Quantum free energy of scalar vibrations on a two-dimensional net with coordination 3, 4 and 5 at T = 1/8

The infinite net has sites A, B and C in each cell (r₁,r₂). The bonds are A–B, A–C, A–C(−1,0), B–B(0,1), B–C, C–C(0,1) and their translates, where a bare letter means cell 0. Each site has one displacement u, with mass 1 on A, C and 4 on B and a pinning energy (1/2)u². Bonds have energy ½κ(u − u′)², with κ = 1 on every bond. With ħ and Boltzmann's constant 1, bound W, the excess of the quantum over the classical free energy per mode.

Bounds are rounded outwards (lower ones down, upper ones up), and the gaps between them come from the printed numbers.

W is the mean of g = T ln(sinh y/y), y = 4√x, over the eigenvalues x = ω² of D, the matrix of force constants with each row divided by the mass of its site. As a sum of T ln(1 + x/ν²) over Matsubara frequencies ν, g(x) has derivatives of alternating sign. The absolute entries of D map the site weights (3, 1, 7) to (27, 17/4, 63), at most 9 times as much, so x ≤ 9, and pinning gives x ≥ 1/4.

Site A has one spring to mass 4 and two springs to mass 1, so Dᵢᵢ = 4 and (D²)ᵢᵢ = 4² + 1/4 + 2×1 = 73/4.
Site B has two springs to mass 4 and two springs to mass 1, so Dᵢᵢ = 5/4 and (D²)ᵢᵢ = (5/4)² + 2×1/16 + 2×1/4 = 35/16.
Site C has one spring to mass 4 and four springs to mass 1, so Dᵢᵢ = 6 and (D²)ᵢᵢ = 6² + 1/4 + 4×1 = 161/4.

For k = 0, 1, …, the moments mₖ = ⟨xᵏ⟩ begin 1, 15/4, 971/48, 8241/64, 228865/256, 6693485/1024. The means of (9 − x)xᵏ begin 21/4, 649/48, 3411/64, 67811/256, 1545655/1024. Those of (x − 1/4)xᵏ begin 7/2, 463/24, 2969/24, 13789/16, 1616155/256, 293507671/6144, and with both factors 293/24, 599/12, 4025/16, 369461/256.

A Gauss, Radau or Lobatto rule replaces the spectrum by a few weighted nodes with the same moments up to order K, fixing none, one or both ends of x's range as nodes. The others are the roots of a polynomial that is orthogonal under the weight which vanishes at those ends. The rule integrates a Hermite interpolant of g, whose remainder has one sign, so rules with a node at 1/4 give lower bounds and the others upper bounds.
K = 1: Lobatto gives (3/5) g(1/4) + (2/5) g(9) ≈ 0.0446 + 0.4411, so W ≥ 0.485.
   Gauss gives g(15/4), so W ≤ 0.626.
K = 2: Radau gives (74/221) g(1/4) + (147/221) g(463/84) ≈ 0.0249 + 0.5370, so W ≥ 0.561.
   Radau gives 0.8172 g(649/252) + (296/1619) g(9) ≈ 0.395 + 0.202, so W ≤ 0.597.
K = 3: Lobatto gives 0.2365 g(1/4) + 0.6476 g(1198/293) + 0.1159 g(9) ≈ 0.0176 + 0.4294 + 0.1278, so W ≥ 0.574.
   Gauss, from the roots of 7104x² − 60948x + 84847, gives 0.60619 g(1.7484) + 0.393813 g(6.83094) ≈ 0.22204 + 0.36498, so W ≤ 0.588.
K = 4: Radau, from the roots of 70054x² − 725534x + 1522999, gives 0.162988 g(1/4) + 0.557246 g(2.9255) + 0.279766 g(7.4313) ≈ 0.0121 + 0.2943 + 0.2735, so W ≥ 0.5799.
   Radau, from the roots of 446956x² − 3087531x + 3414216, gives 0.49075 g(1.382) + 0.43507 g(5.525) + 0.074178 g(9) ≈ 0.1510 + 0.3518 + 0.0818, so W ≤ 0.5846.

Gaps are relative to the last row's midpoint, W ≈ 0.583, and some odd K are skipped.
K | W ≥ | W ≤ | gap/W
5 | 0.5814 | 0.5834 | 0.34%
6 | 0.58231 | 0.58310 | 0.14%
7 | 0.58263 | 0.58297 | 0.058%
8 | 0.58278 | 0.58293 | 0.026%
10 | 0.582848 | 0.582879 | 0.0053%
12 | 0.5828646 | 0.5828709 | 0.0011%
14 | 0.5828682 | 0.5828695 | 0.00022%
15 | 0.58286871 | 0.58286929 | 9.9×10⁻⁵%
These rules and 20 exact moments took 0.1 s. The Wigner–Kirkwood series begins 5/4 − 971/270 + 21976/945 − 26156/135 ≈ −172.8, with growing terms. Over a range of T, K = 8 gives:
T | W ≥ | W ≤
1/2 | 0.271495 | 0.271496
1/4 | 0.429818 | 0.429824
1/8 | 0.58278 | 0.58293
1/16 | 0.70146 | 0.70188
1/32 | 0.78240 | 0.78301

Doubling the mass of every B changes the moments to 1, 85/24, 1257/64, 194443/1536, 10847843/12288, …, and K = 15 then gives 0.5446888 ≤ W′ ≤ 0.5446907. The reduced isotopic partition-function ratio r per B has ln r = 3(W − W′)/T, so 0.916272 ≤ ln r ≤ 0.916332, where Bigeleisen and Mayer's first-order formula gives 1.67.